One electron in B₂H₂¹¹⁺, with neighbouring nuclei 1.2 bohr apart

Nuclei of charges 5, 5, 1 and 1 are fixed in order round a rectangle whose first side is 1.2 bohr and whose second is 4/3 as long. In atomic units and in the continuum, an electron has h = −∇²/2 − Σ Zₖ/rₖ. Bound its lowest level E.

Final and intermediate bounds are rounded outwards (lower ones down, upper ones up), with their coefficients rounded in the safe direction and distances between nuclei down. Gaps come from the printed bounds.

1. The united atom. With kinetic shares 5/12, 5/12, 1/12, 1/12, h is an average of atoms of charge 12, so E ≥ −12²/2 = −72.

2. A ball around each nucleus. For any vector field F, −∇² ≥ div F − F². Take F outward, of size Z(1 − x²) with x = r/a, in disjoint balls of radius a, and zero outside. In a ball that leaves the potential −W, with W ≤ Z²(1 − x²)²/2 + 2Zx/a + Σ Zₖ/(dₖ − ax), summed over the other nuclei at distances dₖ. That sum is convex, so it lies below its chord. The resulting quartic is convex for x ≥ 0.6, and below that x² − x⁴/2 ≥ 0.82x². Outside the balls the attraction is harmonic, so it peaks on a surface, where it's below W. Hence E ≥ −max W.
Nuclei 1 and 2, a = 0.6: the chord runs from 5/1.2 + 1/1.6 + 1/2 ≤ 5.292 to 5/0.6 + 1 + 1/1.4 ≤ 10.05, so
W ≤ 17.792 + 21.43x − 25x² + 25x⁴/2 ≤ max(17.792 + 21.43²/(4·20.5), 26.722) ≤ 26.73.
Nuclei 3 and 4, a = 0.6: the chord runs from 1/1.2 + 5/1.6 + 5/2 ≤ 6.459 to 1/0.6 + 5 + 5/1.4 ≤ 10.24, so
W ≤ 6.959 + 7.115x − x² + x⁴/2 ≤ max(6.959 + 0.6·7.115 − 0.36·0.82, 13.574) ≤ 13.58.
So E ≥ −26.73.

3. A trial state. Put e^(−s) at nucleus 1, with s = 5r. Its kinetic energy is (1/2)·5², and its potential is 5·v(s), with v = 1/s − (1/s + 1)e^(−2s).
Charge 5 at the centre: v = 1.
Charge 5 at distance 1.2: s = 6 and v ≥ 0.16665.
Charge 1 at distance 1.6: s = 8 and v ≥ 0.12499.
Charge 1 at distance 2: s = 10 and v ≥ 0.099999.
So E ≤ (1/2)·5² − 5·(5 + 5·0.16665 + 0.12499 + 0.099999) ≤ −17.79.

Result: −26.73 ≤ E ≤ −17.79. Relative to the trial state's total binding, 17.79, the gaps are 305% (united atom) and 50.3% (balls). A Gaussian basis gives −18.10 (uncertified), 8.63 above the lower bound and 0.31 below the upper. The nuclei repel by 26/1.2 + 10/1.6 + 10/2 ≥ 32.91, so the total is at least 6.18, above the −25/2 of separated nuclei.

Second case. Nuclei of charges 5, 5, 1 and 1 are fixed in order round a rectangle whose first side is 2 bohr and whose second is 4/3 as long.

1. The united atom. As in the last case.

2. A ball around each nucleus.
Nuclei 1 and 2, a = 1: the chord runs from 5/2 + 1/2.666 + 1/3.333 ≤ 3.176 to 5 + 1/1.666 + 1/2.333 ≤ 6.029, so
W ≤ 15.676 + 12.86x − 25x² + 25x⁴/2 ≤ max(15.676 + 12.86²/(4·20.5), 16.036) ≤ 17.70.
Nuclei 3 and 4, a = 1: the chord runs from 1/2 + 5/2.666 + 5/3.333 ≤ 3.876 to 1 + 5/1.666 + 5/2.333 ≤ 6.145, so
W ≤ 4.376 + 4.269x − x² + x⁴/2 ≤ max(4.376 + 0.6·4.269 − 0.36·0.82, 8.145) ≤ 8.15.
So E ≥ −17.7.

3. A trial state. Put e^(−s) at nucleus 1, with s = 5r. Its kinetic energy is (1/2)·5², and its potential is 5·v(s), with v = 1/s − (1/s + 1)e^(−2s).
Charge 5 at the centre: v = 1.
Charge 5 at distance 2: s = 10 and v ≥ 0.099999.
Charge 1 at distance 2·4/3: s ≤ 13.334 and v ≥ 0.074996.
Charge 1 at distance 2·5/3: s ≤ 16.667 and v ≥ 0.059998.
So E ≤ (1/2)·5² − 5·(5 + 5·0.099999 + 0.074996 + 0.059998) ≤ −15.67.

Result: −17.7 ≤ E ≤ −15.67. Relative to the trial state's total binding, 15.67, the gaps are 359% (united atom) and 13.0% (balls). The nuclei repel by 26/2 + 10/(2·4/3) + 10/(2·5/3) = 19.75, so the total is at least 2.05, above the −25/2 of separated nuclei.

Third case. Nuclei of charges 5, 5, 1 and 1 are fixed in order round a rectangle whose first side is 3 bohr and whose second is 4/3 as long.

1. The united atom. As in the last case.

2. A ball around each nucleus.
Nuclei 1 and 2, a = 1.5: the chord runs from 5/3 + 1/4 + 1/5 ≤ 2.117 to 5/1.5 + 1/2.5 + 1/3.5 ≤ 4.020, so
W ≤ 14.617 + 8.570x − 25x² + 25x⁴/2 ≤ max(14.617 + 8.570²/(4·20.5), 10.687) ≤ 15.52.
Nuclei 3 and 4, a = 1.5: the chord runs from 1/3 + 5/4 + 5/5 ≤ 2.584 to 1/1.5 + 5/2.5 + 5/3.5 ≤ 4.096, so
W ≤ 3.084 + 2.846x − x² + x⁴/2 ≤ max(3.084 + 0.6·2.846 − 0.36·0.82, 5.43) = 5.43.
So E ≥ −15.52.

3. A trial state. Put e^(−s) at nucleus 1, with s = 5r. Its kinetic energy is (1/2)·5², and its potential is 5·v(s), with v = 1/s − (1/s + 1)e^(−2s).
Charge 5 at the centre: v = 1.
Charge 5 at distance 3: s = 15 and v ≥ 0.066666.
Charge 1 at distance 4: s = 20 and v ≥ 0.049999.
Charge 1 at distance 5: s = 25 and v ≥ 0.039999.
So E ≤ (1/2)·5² − 5·(5 + 5·0.066666 + 0.049999 + 0.039999) ≤ −14.61.

Result: −15.52 ≤ E ≤ −14.61. Relative to the trial state's total binding, 14.61, the gaps are 393% (united atom) and 6.2% (balls). The nuclei repel by 26/3 + 10/4 + 10/5 ≥ 13.16, so the total is at least −2.36, above the −25/2 of separated nuclei.